Gap of a deformed AKLT model on a decorated square lattice

Put a spin 2 on each vertex of degree 4 of the square lattice (the hubs), and 3 spins 1 along each edge. Ω is the valence-bond state with one spin-½ singlet on each bond, and with its amplitudes multiplied by √2/2 for each spin 1 in the state Sᶻ = 0. H sums, over neighbouring pairs, the projector on their states that never occur in Ω, which is its unique ground state. Bound the gap Δ on all large tori.

All bounds and ranges are rounded outwards (lower limits down, upper ones up). The percentage width comes from the printed bounds.

A star is a hub with ℓ sites on each leg. Its zero-energy states are labelled by a free spin ½ at the end of each leg. Their Gram matrix is the hub's symmetrizer, with each site multiplying its leg's σᶻ by −3/5 and σˣ, σʸ by −1/5. Normalized to mean 1, it has the eigenvalues
ℓ = 1: 2304/3125 (×2), 1472/1875 (×3), 2768/3125 (×1), 8864/9375 (×6), 3312/3125 (×2), 5456/3125 (×2)
ℓ = 2: 0.9149 (×2), 0.9170 (×3), 0.9211 (×1), 0.9955 (×6), 0.9999 (×2), 1.263 (×2)

Neighbouring stars share 2ℓ − 3 sites. Let δ be the cosine of the least nonzero angle between their zero-energy spaces, which such Gram matrices determine. The projectors P on the stars' excited states obey {P,P′} ≥ −δ(P + P′), and other pairs commute. So ΣP has a gap of at least 1 − 4δ:
ℓ | shared sites b | (3/5)ᵇ, for comparison | δ ≤ | 1 − 4δ ≥ | seconds, including any work on the star's gap below
2 | 1 | 0.600 | 0.599 | −1.396 | 0.09
3 | 3 | 0.216 | 0.215 | 0.14 | 0.3

The star with ℓ = 1 can be diagonalized. Its lowest sectors:
Sᶻ | states | zero modes | next level ≥
0 | 71 | 6 | 0.3246
1 | 65 | 4 | 0.2582
2 | 50 | 1 | 0.1376
3 | 31 | 0 | 0.055
4 | 15 | 0 | 0.4277
Longer legs are glued on one at a time, each sharing one site with the star. Parts with gaps e and e′, whose zero-energy spaces meet at cosine d, have a joint gap of at least [e + e′ − √((e − e′)² + 4ee′d²)]/2. A star's terms add up to at least eP, and no bond lies in more than two stars, so H ≥ (e/2)ΣP.
For ℓ = 3, a leg has e′ ≥ 0.4999. The steps have d ≤ 0.581, 0.58, 0.576, 0.573 and leave e ≥ 0.035, 0.0226, 0.0148, 0.00984. So Δ ≥ 0.00984 × 0.14/2 ≥ 0.000688.

Upper bound. Act on Ω with Σ(−1)ⁱuᵢOᵢ over the spins 1 of one edge, which by symmetry gives a state orthogonal to it. On that edge and its two hubs, Ω is an unknown mixture within 16 zero-energy states, so the trial energy lies between the extreme eigenvalues of a problem of that size:
O | u | trial energy
Sᶻ | 1, 1, 1 | 0.147 to 0.282
Sᶻ | 5, 2, 5 | 0.137 to 0.279
S⁺ | 1, 1, 1 | 0.573 to 0.708
S⁺ | 5, 3, 5 | 0.558 to 0.712

So the model is gapped, with 0.000688 ≤ Δ ≤ 0.279, a width of 99.8% of the upper bound.